A sum of squares for a compass model on an infinite sawtooth chain

Each site has a spin ½ with Pauli matrices X, Y, Z, and a string is a product of these. H is the sum of h over all shifts of the site numbers by multiples of 2. Enclose the ground-state energy per cell, e₀, for
  (a) h = −X₁X₂ − 2Y₁Y₃ − 3Z₂Z₃
  (b) h = Y₁Y₂ + 2X₁X₃ + 2Z₂Z₃

Bounds are rounded outwards (lower ones down, upper ones up). Unless stated otherwise, percentages come from the rounded numbers as printed.

(a) Giving each term its own lowest eigenvalue, e₀ ≥ −6. The aim is to write the energy as a constant plus squares A†A, whose means cannot be negative. H is unchanged by shifts. Average the ground state over them, and write ≃ between operators that then have equal means. In A†A, two strings with real coefficients leave a cross term only if they commute, and a relative factor i reverses that. Take
  A₁ = 7 − 2Y₁Y₃ − 8Z₂Z₃ − iY₁Z₃X₄ + 2iZ₂Y₃X₄ − 3iZ₂X₃Y₅
    A₁†A₁ = 131 − 28Y₁Y₃ − 112Z₂Z₃ − 36X₃X₄ + 12Y₁Z₂Z₃Y₅ − 48Y₃Y₅ ≃ 131 − 76Y₁Y₃ − 112Z₂Z₃ − 36X₁X₂ + 12Y₁Z₂Z₃Y₅
  A₂ = 5 − 10Y₃Y₅ + 3iY₁Z₂X₃ + 8iY₃Z₄X₅ − 3iZ₃X₄Y₅
    A₂†A₂ = 207 − 100Y₃Y₅ − 60Y₁Z₂Z₃Y₅ − 160Z₄Z₅ − 60X₃X₄ ≃ 207 − 100Y₁Y₃ − 60Y₁Z₂Z₃Y₅ − 160Z₂Z₃ − 60X₁X₂
Let W = 5A₁†A₁ + A₂†A₂, and compare it with the energy term by term:
operator | coefficient in W | in 240h
X₁X₂ | 5·(−36) − 60 = −240 | −240
Y₁Y₃ | 5·(−76) − 100 = −480 | −480
Z₂Z₃ | 5·(−112) − 160 = −720 | −720
Y₁Z₂Z₃Y₅ | 5·12 − 60 = 0 | 0
1 | 5·131 + 207 = 862 | 0
So 240h ≃ W − 862. As ⟨W⟩ ≥ 0, e₀ ≥ −431/120 ≥ −3.5917.

For an upper bound, start from the uniform mixture with Z₂Z₃ = Z₄Z₅ = 1, repeated every four sites. With c = cos θ and s = sin θ, U = exp(iθG/2) has U†PU = cP + i·sPG if P anticommutes with G. Apply U, with all its repeats, in turn for
  G = Y₁Z₂X₃, c₁ = 24/25, s₁ = 7/25
  G = Z₂X₃Y₅, c₂ = 24/25, s₂ = 7/25
Only products of the fixed strings have nonzero means in the starting state, so ⟨X₁X₂⟩ = ⟨X₃X₄⟩ = 0, ⟨Y₁Y₃⟩ = s₁c₂ = 168/625, ⟨Z₂Z₃⟩ = ⟨Z₄Z₅⟩ = c₁c₂ = 576/625, ⟨Y₃Y₅⟩ = c₁s₂ = 168/625. The terms of h and of its shift by 2 give e₀ ≤ [−2·(168/625) − 3·(576/625) − 2·(168/625) − 3·(576/625)]/2 = −3.3024.

Hence −3.5917 ≤ e₀ ≤ −3.3024, a gap of 8.8% of the trial energy's depth below the spectrum's mean (at 0). A ring of 12 sites gives −3.432 (uncertified). Of the unrounded lower bound's slack in that ring, in shares rounded to add up, the squares in turn hold 49%, 51%.

(b) Term by term, e₀ ≥ −5. Average as before. Take
  A₁ = 8 + 2Z₂Z₃ + 3Y₃Y₄ + 7X₃X₅ + 2Z₄Z₅ − 2iZ₂Y₃X₅ − 2iX₃Z₄Y₅
    A₁†A₁ = 138 + 60Z₂Z₃ + 48Y₃Y₄ + 96X₃X₅ + 60Z₄Z₅ + 16Z₂Z₃Z₄Z₅ + 16Z₂Y₃Z₄Y₅ ≃ 138 + 120Z₂Z₃ + 48Y₁Y₂ + 96X₁X₃ + 16Z₂Z₃Z₄Z₅ + 16Z₂Y₃Z₄Y₅
  A₂ = 3 + 6Z₂Z₃ − Z₄Z₅ − 2iY₁X₂Z₃ + 4iX₁Z₂Y₃ + iX₃Z₄Y₅
    A₂†A₂ = 67 + 36Z₂Z₃ − 6Z₄Z₅ − 12Z₂Z₃Z₄Z₅ + 24Y₁Y₂ + 48X₁X₃ − 12Z₂Y₃Z₄Y₅ − 2X₃X₅ ≃ 67 + 30Z₂Z₃ − 12Z₂Z₃Z₄Z₅ + 24Y₁Y₂ + 46X₁X₃ − 12Z₂Y₃Z₄Y₅
Let W = 3A₁†A₁ + 4A₂†A₂:
operator | in W | in 240h
Y₁Y₂ | 3·48 + 4·24 = 240 | 240
X₁X₃ | 3·96 + 4·46 = 472 | 480
Z₂Z₃ | 3·120 + 4·30 = 480 | 480
Z₂Z₃Z₄Z₅ | 3·16 + 4·(−12) = 0 | 0
Z₂Y₃Z₄Y₅ | 3·16 + 4·(−12) = 0 | 0
1 | 3·138 + 4·67 = 682 | 0
So 240h ≃ W − 682 + 8X₁X₃. As ⟨W⟩ ≥ 0 and no string's mean exceeds 1 in size, e₀ ≥ (−682 − 8)/240 = −23/8 = −2.875.

For an upper bound, take these blocks side by side (unnormalized, with Z = 1 on ↑), repeated every four sites:
  2|↑↑↑⟩ + 3|↑↑↓⟩ + 2|↑↓↑⟩ + 2|↑↓↓⟩ − 3|↓↑↑⟩ − 6|↓↑↓⟩ − 3|↓↓↑⟩ − |↓↓↓⟩ on sites 1, 2 and 3, with ⟨X₁⟩ = −16/19, ⟨Z₁⟩ = −17/38, ⟨X₃⟩ = 31/38, ⟨Y₃⟩ = 0, ⟨X₁X₃⟩ = −29/38, ⟨Y₁Y₂⟩ = −9/38, ⟨Z₂Z₃⟩ = −10/19
  |↑⟩ on site 4, with ⟨Y₄⟩ = 0, ⟨Z₄⟩ = 1
A term's mean is the product of its parts' means in the blocks. The terms of h and of its shift by 2 give e₀ ≤ [−9/38 + 2·(−29/38) + 2·(−10/19) + 2·(31/38)·(−16/19) + 2·(−17/38)]/2 = −3671/1444 ≤ −2.5422.

Hence −2.875 ≤ e₀ ≤ −2.5422, a gap of 13% of the trial energy's depth below the spectrum's mean (at 0). A ring of 12 sites gives −2.683. The squares hold 42%, 51%, and the leftover terms 7%.